NH⁷⁺ at a bond length of 0.8, lowest δ state: a lower bound from the local energy, built term by term

An electron moves around two fixed nuclei on the z axis: A, of charge 7, at z = −0.4, and B, of charge 1, at z = 0.4. Its distances are a from A and b from B. E is the lowest level with angular momentum 2 about the z axis. In atomic units, without the constant Coulomb energy between A and B,
  H = −∇²/2 + V, with V = −7/a − 1/b.
A large variational calculation gives E ≈ −3.41353 (computed), and the continuum for this symmetry starts at 0. The task is to prove a lower bound without a basis set.

Use the prolate spheroidal coordinates λ = 5(a + b)/4 and μ = 5(a − b)/4, and let p = λ² − μ², so that λ ≥ 1, −1 ≤ μ ≤ 1 and V = 15μ/p − 20λ/p. The lowest state is unique and has no nodes beyond those that its symmetry forces, so it is χ times a function of λ and μ, where χ = (x + iy)². As ∇²χ = 0, ∇²(χf) = χΔf, where Δf = ∇²f + 2∇χ·∇f/χ. Then
  |∇λ|² = 25(λ² − 1)/(4p), |∇μ|² = 25(1 − μ²)/(4p), ∇λ·∇μ = 0, Δλ = 75λ/(2p), Δμ = −75μ/(2p).

The local energy of φ = χ exp(−S) is
  W = Hφ/φ = V + ΔS/2 − |∇S|²/2.
For any state ψ of this form, integration by parts gives ⟨ψ|H − W|ψ⟩ = ∫|∇ψ − ψ∇φ/φ|²/2 ≥ 0, so E ≥ inf W (Barta's inequality). Here S must be finite inside the region. It may have cusps, but no kink across a surface, which would add a delta function to W. W is concave in the coefficients of S, so optimizing them is a convex problem with one constraint for each configuration, and only a few constraints are active. Adding a multiple of f to S changes W at the rate Δf/2 − ∇S·∇f. It can raise the best bound by at most its coefficient times the sum of these rates, weighted by the active constraints' Lagrange multipliers. Limits are for ε → 0⁺. Where W diverges, the constraint is that its leading coefficient is not negative, and the rates are those of that coefficient. The rates use the printed coefficients. Multipliers and optimized values are only computed. The multipliers add up to 1, apart from those where W diverges, and negligible ones are left out. “Proved” means that W ≥ the bound, with its denominators cleared, was verified rigorously for all configurations by Bernstein subdivision. Proved bounds are rounded down, and the gaps and their percentages come from the bounds and E as printed.

Start with S = αλ + βμ, for which
  W = −25α²(λ² − 1)/(8p) − 25β²(1 − μ²)/(8p) + 5(15α − 16)λ/(4p) + 15(4 − 5β)μ/(4p).
With β = 0.8 and α = 1.067, E ≥ −3.558 is proved, which leaves a gap of 0.14 to the computed E.
At the optimum, the active constraints are:
  (1) λ = 6, μ = 1 (on the axis, 2.0 from B): W = −25α²/8 + 45α/14 − 15β/28 − 3, multiplier 1
  (2) λ = 1, μ = ε − 1 (at A): εW → 75α/8 + 75β/8 − 35/2, multiplier 0.21
  (3) λ = 1 + ε, μ = 1 (at B): εW → 75α/8 − 75β/8 − 5/2, multiplier 0.16
Constraint (1) lies on μ = 1, where
  W = −25α²/8 + 15(4 − 5β)/(4(λ² − 1)) + 5(15α − 16)λ/(4(λ² − 1)).

Each new term comes from a scan of simple ones, with constants sized from the variational wave function. Every candidate in turn is added, with all the coefficients roughly optimized, and one is picked by how much of the gap it closes, with a penalty for a long Δf. The other candidates shown are sampled afterwards, favouring those that gain, but leaving out any that beat it or nearly tie. Pairs of the candidates shown are tried too, though some may be skipped. A pair is kept only if it looks clearly better than those tried that include the term picked and have no tiny coefficient. The search also tries dropping a term that it added earlier, or changing any constant in it. These tries are reported only when they are adopted.

Round 1. About 25 candidates are tried for a term γf, including these:
  f = ln(4 − μ), Δf = (150μ/(4 − μ) − 25(1 − μ²)/(4 − μ)²)/(4p).
  f = λ/(3 + λ), Δf = (150λ/(3 + λ) + 50(1 − 4λ²)/(3 + λ)² + 50(λ³ − λ)/(3 + λ)³)/(4p).
  f = ln(2 − μ²), Δf = (50(7μ² − 1)/(2 − μ²) + 100(μ⁴ − μ²)/(2 − μ²)²)/(4p).
  f = μ⁶, Δf = 75(5μ⁴ − 11μ⁶)/(2p).
  f = ln(4 − μ²), Δf = (50(7μ² − 1)/(4 − μ²) + 100(μ⁴ − μ²)/(4 − μ²)²)/(4p).
  f = λ², Δf = 25(7λ² − 1)/(2p). It makes ε²W → −25γ²/2 at λ = 1/ε + 1, μ = 0, so γ = 0.
With all the coefficients optimized again:
  f | rates at (1), (2), (3) | weighted sum | best γ | bound
  ln(4 − μ) | 0.18, −1.9, 3.1 | 0.28 | 1.0 | −3.427
  λ/(3 + λ) | −0.15, 1.8, 1.8 | 0.52 | no gain (meaning under about 1% of what is left to gain)
  ln(2 − μ²) | 1.1, 19, 19 | 8.1 | 0.060 | −3.431
  μ⁶ | −3.2, −56, −56 | −24 | −0.032 | −3.469
  ln(4 − μ²) | 0.36, 6.3, 6.3 | 2.7 | 0.12 | −3.430
Keep ln(4 − μ), so that S = αλ + βμ + γ ln(4 − μ).
With γ = 1, β = 1.0623 and α = 1.03, E ≥ −3.4272 is proved, which leaves a gap of 0.014.
At the optimum, the active constraints are:
  (1) λ = 3.22, μ = −0.05 (1.3 from A): multiplier 0.84
  (2) λ = 3.2, μ = −1 (on the axis, 0.88 from A): multiplier 0.16
Constraint (2) lies on μ = −1, where
  W = −25α²/8 + 15(5β − γ − 4)/(4(λ² − 1)) + 5(15α − 16)λ/(4(λ² − 1)).

Round 2. About 25 candidates are tried for a term δf, including these:
  f = λ/(3 + λ).
  f = μ²/(0.5 + μ²), Δf = 25(1 − 13μ² − 6μ⁴)/((1 + 2μ²)³(λ² − μ²)).
  f = λ². It makes ε²W → −25δ²/2 at λ = 1/ε + 1, μ = 0, so δ = 0.
  f = ln(3 + λ + μ), Δf = (150(λ − μ)/(3 + λ + μ) + 25(μ² − λ²)/(3 + λ + μ)²)/(4p).
  f = ln(λ² + μ²), Δf = 25(2 + 5λ² + 5μ²)/(2(λ² + μ²)²).
With all the coefficients optimized again:
  f | rates at (1), (2) | weighted sum | best δ | bound
  λ/(3 + λ) | −0.070, −0.074 | −0.071 | −0.17 | −3.4146
  μ²/(0.5 + μ²) | 1.2, −0.90 | 0.86 | 0.00036 | −3.4265
  ln(3 + λ + μ) | −0.15, 0.29 | −0.080 | −0.092 | −3.4218
  ln(λ² + μ²) | −0.48, −0.79 | −0.53 | −0.015 | −3.4190
Keep λ/(3 + λ), so that S = αλ + βμ + γ ln(4 − μ) + δλ/(3 + λ).
With δ = −0.173, γ = 1.01, β = 1.0639 and α = 1.04227, E ≥ −3.4146 is proved, which leaves a gap of 0.0011.
At the optimum, the active constraints are:
  (1) λ = 2.6, μ = −0.05 (1.0 from A): multiplier 0.535
  (2) λ = 6.13, μ = −0.06 (2.4 from A): multiplier 0.35
  (3) λ = 2.6, μ = −1 (on the axis, 0.64 from A): multiplier 0.11
  (4) λ = 6, μ = −1 (on the axis, 2.0 from A): multiplier 0.005

Round 3. About 20 candidates are tried for a term ηf, including these:
  f = μ³, Δf = 75(μ − 4μ³)/(2p).
  f = μ²/(0.5 + μ²).
  f = μ⁶.
  f = 1/λ, Δf = −25(1/λ³ + 2/λ)/(2p).
With all the coefficients optimized again:
  f | rates at (1), (2), (3), (4) | weighted sum | best η | bound
  μ³ | −0.14, −0.031, 9.8, 1.6 | 1.0 | 0.00061 | −3.41420
  μ²/(0.5 + μ²) | 1.9, 0.34, −1.4, −0.24 | 0.98 | 0.00032 | −3.41434
  μ⁶ | 0.000088, 0.000033, −20, −3.2 | −2.2 | −0.00025 | −3.41441
  1/λ | 0.044, 0.11, 0.052, 0.12 | 0.068 | 0.0068 | −3.41414
Keep 1/λ, so that S = αλ + βμ + γ ln(4 − μ) + δλ/(3 + λ) + η/λ.
With η = 0.0068, δ = −0.1609, γ = 1.01, β = 1.06383 and α = 1.04181, E ≥ −3.41417 is proved, which leaves a gap of 0.00064.

In all, S = 1.04181λ + 1.06383μ + 1.01 ln(4 − μ) − 0.1609λ/(3 + λ) + 0.0068/λ
gives E ≥ −3.41417. The gap is 0.44% of the first one, and 0.019% of the binding energy. Optimized, all the terms give −3.41414, and leaving out one that was added earlier would give:
  without ln(4 − μ): −3.556
  without λ/(3 + λ): −3.4219